Ground-state phase diagram of the Ising model on the hcp lattice

The infinite hcp lattice consists of the integer points (x, y, z) with x − y ≡ 0 mod 3 for even z and x − y ≡ 1 mod 3 for odd z, with metric R² = x² + xy + y² + 2z². Each site has a spin σ = ±1, and H = Σ J σᵢσⱼ + Σ Y σᵢσⱼσₖσₗ, counting each pair once, with couplings labelled by symmetry class. Y acts on every image of the regular tetrahedron (2,−1,0), (0,0,0), (1,1,0), (1,0,1) (2 per site).

class | R² | example | pairs per site
1 | 3 | (0,0,0) to (1,1,0), Δz = 0 | 3
1′ | 3 | (0,0,0) to (1,0,1), Δz = ±1 | 3
3 | 8 | (0,0,0) to (0,0,2) | 1

Bound the ground-state energy per site, E₀, for all real J₁, J₁′, J₃ and Y.

With spatial averages C = ⟨σᵢσⱼ⟩ and U = ⟨σᵢσⱼσₖσₗ⟩, the energy per site is E = 3J₁C₁ + 3J₁′C₁′ + J₃C₃ + 2YU. An inequality that holds in every state of a small cluster can be averaged over all the cluster's symmetry images. That makes it a linear constraint on these moments in any configuration, periodic or not. Below, a, b, c, … are the values on a cluster's sites, in order, and brackets give the classes of their pairs.

On the regular tetrahedron a (2,−1,0), b (0,0,0), c (1,1,0), d (1,0,1), add these lines, whose means follow the arrows:
  −(ab + ac + bc) → −3C₁
  −(ad + bd + cd) → −3C₁′
  3abcd → 3U
Over 2⁴ states the least sum is −3, so L₁ = 1 − C₁ − C₁′ + U ≥ 0.
On the sites of L₁, add:
  −(ab + ac + bc) → −3C₁
  ad + bd + cd → 3C₁′
  −3abcd → −3U
Over 2⁴ states the least sum is −3, so L₂ = 1 − C₁ + C₁′ − U ≥ 0.
On the regular tetrahedron a (2,−1,0), b (0,0,0), c (1,1,0), d (1,0,1) [ab, ac, bc in class 1; ad, bd, cd in 1′; abcd in U], ⟨(1−a)(1−b)(1−c)(1+d) + (1+a)(1+b)(1+c)(1−d)⟩ = 2 + 6C₁ − 6C₁′ − 2U, so L₃ = 1 + 3C₁ − 3C₁′ − U ≥ 0.
On the sites of L₃, ⟨(1−a)(1−b)(1−c)(1−d) + (1+a)(1+b)(1+c)(1+d)⟩ = 2 + 6C₁ + 6C₁′ + 2U, so L₄ = 1 + 3C₁ + 3C₁′ + U ≥ 0.
On the triangular bipyramid a (1,0,−1), b (2,−1,0), c (0,0,0), d (1,1,0), e (1,0,1), add:
  ae → C₃
  −(abcd + bcde) → −2U
Over 2⁵ states the least sum is −1, so L₅ = 1 + C₃ − 2U ≥ 0.
On the sites of L₅, add:
  ae → C₃
  abcd + bcde → 2U
Over 2⁵ states the least sum is −1, so L₆ = 1 + C₃ + 2U ≥ 0.
On the sites of L₅, add:
  −(ab + ac + ad + be + ce + de) → −6C₁′
  2ae → 2C₃
  abcd + bcde → 2U
Over 2⁵ states the least sum is −2, so L₇ = 1 − 3C₁′ + C₃ + U ≥ 0.
On the sites of L₅, add:
  ab + ac + ad + be + ce + de → 6C₁′
  2ae → 2C₃
  −(abcd + bcde) → −2U
Over 2⁵ states the least sum is −2, so L₈ = 1 + 3C₁′ + C₃ − U ≥ 0.

These, with the obvious 1 − C₃ ≥ 0, enclose a polytope with 6 vertices. As E is linear, its least value at a vertex bounds E₀ from below.

vertex | k with Lₖ = 0 | C₁ | C₁′ | C₃ | U | E
I | 1, 2, 3, 5, 7 | 1 | 1 | 1 | 1 | 3J₁ + 3J₁′ + J₃ + 2Y
II | 1, 2, 4, 6, 8 | 1 | −1 | 1 | −1 | 3J₁ − 3J₁′ + J₃ − 2Y
III | 1, 2, 5, 6, 7, 8 | 1 | 0 | −1 | 0 | 3J₁ − J₃
IV | 1, 3, 4, 6, 7 | −1/3 | 1/3 | 1 | −1 | J₁′ + J₃ − J₁ − 2Y
V | 3, 4, 5, 6, 7, 8 | −1/3 | 0 | −1 | 0 | −J₁ − J₃
VI | 2, 3, 4, 5, 8 | −1/3 | −1/3 | 1 | 1 | J₃ + 2Y − J₁ − J₁′

Periodic structures realize these:
I: σ = +1 everywhere.
II: σ = −1 only where z ≡ 1 mod 2 (2-site cell).
III: σ = −1 only where z ≡ 0, 3 mod 4 (4-site cell).
IV: σ = −1 only where x + y + z ≡ 0 mod 2 (4-site cell).
V: σ = −1 only where 2x + 2y + z ≡ 0, 1 mod 4 (4-site cell).
VI: σ = −1 only where x + y ≡ 0 mod 2 (4-site cell, B19 order).

As all 6 are realized, the bound is always exact. A realized vertex is a ground state wherever no adjacent vertex (in brackets) is lower, for example:
IV: 2J₁ + J₁′ + 2Y ≥ 0 (I), J₁ ≥ J₁′ (II), 4J₁ + 2Y ≥ J₁′ + 2J₃ (III), 2Y ≥ J₁′ + 2J₃ (V), 2Y ≥ J₁′ (VI).
V: 4J₁ + 3J₁′ + 2J₃ + 2Y ≥ 0 (I), 4J₁ + 2J₃ ≥ 3J₁′ + 2Y (II), J₁ ≥ 0 (III), J₁′ + 2J₃ ≥ 2Y (IV), 2J₃ + 2Y ≥ J₁′ (VI).
VI: J₁ + J₁′ ≥ 0 (I), 2J₁ ≥ J₁′ + 2Y (II), 4J₁ + J₁′ ≥ 2J₃ + 2Y (III), J₁′ ≥ 2Y (IV), J₁′ ≥ 2J₃ + 2Y (V).

The last table starts from the box in which each moment has its own range, and admits the Lₖ by cluster size. It counts the region's vertices and those that a structure realizes. The searches whose results were kept took 0.2 s, with candidate clusters and inequalities already listed.

inequalities | vertices | realized | relative volume
none | 16 | 2 | 13.5
up to 4 sites | 8 | 4 | 2.00
up to 5 sites | 6 | 6 | 1.00